Onsager's bound for 20 ions in a quartic trap

20 classical point ions move in three dimensions, each of charge q = 1. A pair at distance r has the energy qq′/r, and the trap gives each particle ρ⁴/4 − 2ρ²/2, where ρ is its distance from the centre. Enclose the lowest energy E₀.

Bounds are rounded outwards (lower ones down, upper ones up). Gaps come from the printed bounds.

Onsager's idea is to smear each charge over a ball of radius a. By Newton's theorem that can only lower the repulsions, and it adds the self-energy 3q²/(5a). The result is a charged fluid, whose energy is convex in its density, so it can't lie below the fluid's equilibrium.

Averaging over the ball takes ρ² to ρ² + (3/5)a² and ρ⁴ to ρ⁴ + 2a²ρ² + (3/7)a⁴. With a = 0.65 (the best in a scan by steps of 0.01), a ball in the well W = ρ⁴/4 − 2.4225ρ²/2 thus has the true trap energy minus 0.28793. In equilibrium Gauss's law puts the charge y = ρ²W′ = ρ⁵ − 2.4225ρ³ within ρ, so the fluid runs from ρ = 1.5564 to R = 2.12377, where y = 20. Its energy ∫ (y/ρ + W) dy is the rise of 0.694444ρ⁹ − 3.8933ρ⁷ + 5.28166ρ⁵ between them, which is 80.56 with the unrounded edges and coefficients. Correcting 20 trap energies, and removing 20 self-energies of 0.92308, gives E₀ ≥ 67.85. These other radii do worse:
a | coefficient of ρ²/2 | inner edge | outer edge | self-energy | lower bound
0.35 | −2.1225 | 1.457 | 2.083 | 1.7143 | 58.5
0.45 | −2.2025 | 1.484 | 2.093 | 1.3333 | 64.4
0.55 | −2.3025 | 1.517 | 2.107 | 1.0909 | 67.1
0.75 | −2.5625 | 1.601 | 2.143 | 0.8 | 67.2
0.85 | −2.7225 | 1.65 | 2.166 | 0.7059 | 65.7
1.05 | −3.1025 | 1.761 | 2.22 | 0.5714 | 60.3

The best of 300 numerical descents gives 67.85 ≤ E₀ ≤ 71.51. Its particles lie at these ρ:
fluid | crystal | 2a | median distance to the nearest particle
1.56–2.12 | 20 at 1.81 | 1.30 | 1.43

No two balls overlap in it, so the whole gap is the smeared crystal's energy above the fluid's. Relative to the correlation energy, 24.06, by which the crystal undercuts the 95.57 of a fluid in the true trap, the gap is 15%.